At which order in the interaction does each density-matrix bound fail? Boron trifluoride (BF₃) with B–F at 2.2 Å, (12e, 10o)

The model geometry is planar D3h, with these bond lengths in Å: each B–F 1.31. From there B–F1, B–F2 and B–F3 are set to 2.2 Å, the pieces moving rigidly. H is the Coulomb Hamiltonian of 12 electrons in the 10 active orbitals of a ¹A₁ CASSCF/def2-SVP solution, with 10 inner orbitals (6 a₁, 4 b₂) kept full. The orbitals listed are the canonical Hartree–Fock orbitals of this H. This finite model is defined by its integrals in double precision, and its lower bounds say nothing about the continuum.

Orbitals (C2v labels; main atomic weights):
1 (a₁): σ(B–F); B 2s 57%, F 2p 43%
2 (b₁): π(B–F); F 2p 98%
3 (a₂): nonbonding π; F2/F3 2p 100%
4 (b₁): nonbonding π; F1 2p 67%, F2/F3 2p 33%
5 (a₁): σ(B–F1); F1 2p 53%, F2/F3 2p 27%
6 (b₂): σ(B–F2, B–F3); F2/F3 2p 80%, B 2p 20%
7 (a₁): σ*(B–F); F 2p 57%, B 2s 42%
8 (b₁): B 2pπ
9 (a₁): σ*(B–F1); B 2p 74%, F1 2p 14%
10 (b₂): σ*(B–F2, B–F3); B 2p 74%, F2/F3 2p 20%

The determinant Φ with occupations |2222220000⟩ lies at −322.2369 hartree. E is H's lowest singlet eigenvalue, in millihartree (mEh) from there, and −E will be called the correlation energy. Now let F be Φ's Fock operator and H(λ) = F + λ(H − F), with integrals again in double precision. E(λ) is its lowest singlet eigenvalue minus ⟨Φ|H(λ)|Φ⟩. How do the lower bounds on E(λ)/λ² depend on λ?

Energy bounds are rounded outwards (lower ones down, upper ones up). The gaps and percentages that follow come from the printed numbers.

⟨H⟩ is linear in the one- and two-electron density matrices (the moments), so its minimum under conditions that every state obeys is a lower bound, here certified in interval arithmetic. The minimizing moments are called the optimum. With annihilators a, occupations n = a†a and their total N, ⟨B†B⟩ ≥ 0 for any linear combination B of monomials aa (D), a†a† (Q) or a†a (G). For aaa (T1) or a†aa (T2), the three-electron terms cancel in ⟨B†B + BB†⟩ ≥ 0. The moments are spin-invariant, and obey the sum rules ⟨X(N − 12)⟩ = ⟨XS_z⟩ = 0 for X = 1 or a†a.

The orbital energies are −670, −645, −641, −641, −535, −535, −133, 31, 122, 122 mEh. As λ → 0, E/λ² tends to the MP2 energy. In it, moving electrons i,j → a,b gives −c(x² + y² − xy)/Δ, with the repulsion integrals x = (i,a|j,b) and y = (i,b|j,a), the rise Δ in orbital energies, and c = 1, 2 or 4 orderings of the indices. The largest terms are:
5,5 → 7,7: (5,7|5,7) = 124, so −124²/804 = −19.1
6,6 → 7,7: (6,7|6,7) = 124, so −124²/804 = −19.1
1,5 → 7,9: (1,7|5,9) = −85 and (1,9|5,7) = −54, so −4×(85² + 54² − 85×54)/1194 = −18.6
1,6 → 7,10: (1,7|6,10) = −85 and (1,10|6,7) = −54, so −4×(85² + 54² − 85×54)/1194 = −18.6
5,6 → 7,10: (5,7|6,10) = 55 and (5,10|6,7) = 55, so −4×(55² + 55² − 55×55)/1059 = −11.4
1,1 → 7,7: (1,7|1,7) = 98, so −98²/1074 = −8.9
6,6 → 10,10: (6,10|6,10) = 107, so −107²/1314 = −8.7
From unrounded integrals, all terms add up to −163.08 (uncertified).

Bounds on E/λ², from above by the numerically exact full-CI state Ψ, with each gap as a share of that correlation energy. Pauli caps each spin orbital at one electron, and – was not solved. At λ = 2 and −1, the lowest state is no longer one that resembles Φ.
λ | weight of Φ | upper | D+Pauli | DQ | DG | DQG | DQG+T1 | DQG+T1+T2
1/32 | 0.99985 | −164.95 | −296573 (179696%) | −590 (258%) | −183.32 (11%) | −177.75 (7.8%) | −168.21 (2.0%) | –
1/16 | 0.99938 | −166.91 | −150775 (90233%) | −573 (243%) | −185.41 (11%) | −179.88 (7.8%) | −170.13 (1.9%) | –
1/8 | 0.9974 | −171.0696 | −77796 (45376%) | −547 (220%) | −189.97 (11%) | −184.46 (7.8%) | −174.29 (1.9%) | −171.0757 (0.0036%)
1/4 | 0.9883 | −180.3524 | −41136 (22709%) | −523 (190%) | −200.8 (11%) | −194.90 (8.1%) | −183.93 (2.0%) | −180.3870 (0.019%)
1/2 | 0.9409 | −203.023 | −22328 (10898%) | −541 (166%) | −230.1 (13%) | −221.02 (8.9%) | −208.94 (2.9%) | −203.260 (0.12%)
1 | 0.654 | −263.97 | −12106 (4486%) | −1194 (352%) | −380.7 (44%) | −297.3 (13%) | −283.74 (7.5%) | −266.84 (1.1%)
2 | 0.000 | −544.32 | −6400 (1076%) | −1311 (141%) | −585.0 (7.5%) | −561.66 (3.2%) | −555.84 (2.1%) | −549.61 (0.97%)
−1/2 | 0.9685 | −144.366 | −66064 (45661%) | −14444 (9905%) | −191.5 (33%) | −183.4 (27%) | −171.2 (19%) | −144.857 (0.34%)
−1 | 0.000 | −1528.217 | −34202 (2138%) | −10332 (576%) | −1538.78 (0.69%) | −1534.45 (0.41%) | −1533.45 (0.34%) | −1528.781 (0.037%)
seconds at λ = 1 | – | – | 0.3 | 0.3 | 0.4 | 0.5 | 1.5 | 15

If a gap in E goes as λᵖ, then doubling λ multiplies the gap in E/λ² by 2ᵖ⁻².
conditions | λ | p
D+Pauli | 1/32 to 1/16 | 2 + log₂(150608.09/296408.05) = 1.0
DQ | 1/32 to 1/16 | 2 + log₂(406.09/425.05) = 1.9
DG | 1/32 to 1/16 | 2 + log₂(18.50/18.37) = 2.0
DQG | 1/32 to 1/16 | 2 + log₂(12.97/12.80) = 2.0
DQG+T1 | 1/32 to 1/16 | 2 + log₂(3.22/3.26) = 2.0
DQG+T1+T2 | 1/8 to 1/4 | 2 + log₂(0.0346/0.0061) = 4.5
To judge by these couplings: D+Pauli fails already at first order; DQ, DG, DQG and DQG+T1 get the second-order (MP2) term wrong; DQG+T1+T2 has an error that falls much faster than λ².

An eigenvalue is the least value of a condition's mean square over B with coefficients of norm 1. These are uncertified, like the moments below (– if above −10⁻⁵).
λ | 1/8 | 1/4 | 1/2 | 1 | 2 | −1/2 | −1
G at the DQ optimum | −0.044 | −0.16 | −0.57 | −2.2 | −2.7 | −3.0 | −3.0
T1 at the DQG optimum | −0.00026 | −0.0012 | −0.0060 | −0.034 | −0.089 | −0.0043 | −0.013
T2 at the DQG optimum | −0.00041 | −0.0019 | −0.0092 | −0.048 | −0.21 | −0.0089 | −0.22

At λ = 1/4, the DQ optimum violates G, for example on orbitals 7 [σ*(B–F)] and 9 [σ*(B–F1)]. Take B₁ = a†₉↑a₇↓ and B₂ = a†₇↑a₉↓.
rounded mean of | Ψ | DQ
B₁†B₁ = n₇↓(1−n₉↑) = n₇↓ − n₇↓n₉↑ | 0.006 | 0.000
B₂†B₂ = (1−n₇↑)n₉↓ = n₉↓ − n₇↑n₉↓ | 0.001 | −0.001
B₁†B₂ = a†₇↓a₉↑a†₇↑a₉↓ = −a†₇↑a†₇↓a₉↓a₉↑ | −0.001 | −0.006
The last column's −0.001 for B₂ is already impossible, and the cross term makes it worse. For B = B₁ + B₂, ⟨B†B⟩ = 0.000 − 0.001 − 2×0.006 = −0.013, against 0.005 in Ψ.

At λ = 1/4, the DQG optimum violates T1, for example on orbitals 1 [σ(B–F)], 9 [σ*(B–F1)] and 10 [σ*(B–F2, B–F3)]. Take B₁ = a₁₀↓a₉↑a₁↑ and B₂ = a₁₀↑a₉↑a₁↓ (braces are anticommutators).
rounded mean of | Ψ | DQG
{B₁†, B₁} = n₁↑n₉↑n₁₀↓ + (1−n₁↑)(1−n₉↑)(1−n₁₀↓) = 1 − n₁↑ − n₉↑ − n₁₀↓ + n₁↑n₉↑ + n₁↑n₁₀↓ + n₉↑n₁₀↓ | 0.00152 | 0.00031
{B₂†, B₂} = n₁↓n₉↑n₁₀↑ + (1−n₁↓)(1−n₉↑)(1−n₁₀↑) | 0.00119 | −0.00006
{B₁†, B₂} = [n₉↑ + (1−n₉↑)]a†₁↑a†₁₀↓a₁₀↑a₁↓ = a†₁↑a†₁₀↓a₁₀↑a₁↓ | 0.00017 | 0.00044
The last column's −0.00006 for B₂ is already impossible, and the cross term makes it worse. For B = B₁ − B₂, ⟨B†B + BB†⟩ = 0.00031 − 0.00006 − 2×0.00044 = −0.00063, against 0.00237 in Ψ.

At λ = 1/4, the DQG optimum violates T2, for example on orbitals 1 [σ(B–F)] and 7 [σ*(B–F)]. For B = a†₁↓a₇↑a₁↑, {B†, B} = n₁↑(1−n₁↓)n₇↑ + (1−n₁↑)n₁↓(1−n₇↑) = n₁↓ − n₁↑n₁↓ + n₁↑n₇↑ − n₁↓n₇↑ has the mean 0.0008 in Ψ, but −0.0005 in that optimum.

At λ = 2, the DQ optimum violates G, for example on orbitals 1 [σ(B–F)], 3, 4 [nonbonding π] and 10 [σ*(B–F2, B–F3)]. Take B₁ = a†₃↑a₁↓ and B₂ = a†₄↑a₁₀↓.
rounded mean of | Ψ | DQ
B₁†B₁ = n₁↓(1−n₃↑) = n₁↓ − n₁↓n₃↑ | 0.242 | −0.055
B₂†B₂ = (1−n₄↑)n₁₀↓ = n₁₀↓ − n₄↑n₁₀↓ | 0.125 | −0.106
B₁†B₂ = a†₁↓a₃↑a†₄↑a₁₀↓ = a†₁↓a†₄↑a₁₀↓a₃↑ | 0.000 | −0.421
The last column's −0.106 for B₂ is already impossible, and the cross term makes it worse. For B = B₁ + B₂, ⟨B†B⟩ = −0.055 − 0.106 − 2×0.421 = −1.003, against 0.367 in Ψ.

At λ = −1, the DG optimum violates Q, for example on orbitals 5 [σ(B–F1)] and 9 [σ*(B–F1)]. For B = a†₅↑a†₉↑, B†B = (1−n₅↑)(1−n₉↑) = 1 − n₅↑ − n₉↑ + n₅↑n₉↑ has the rounded mean 0.000 in Ψ, but −0.004 in that optimum.

The DQ gap is 8.0 times the DG gap with repulsion (λ = 1), and 833 times it with attraction (λ = −1).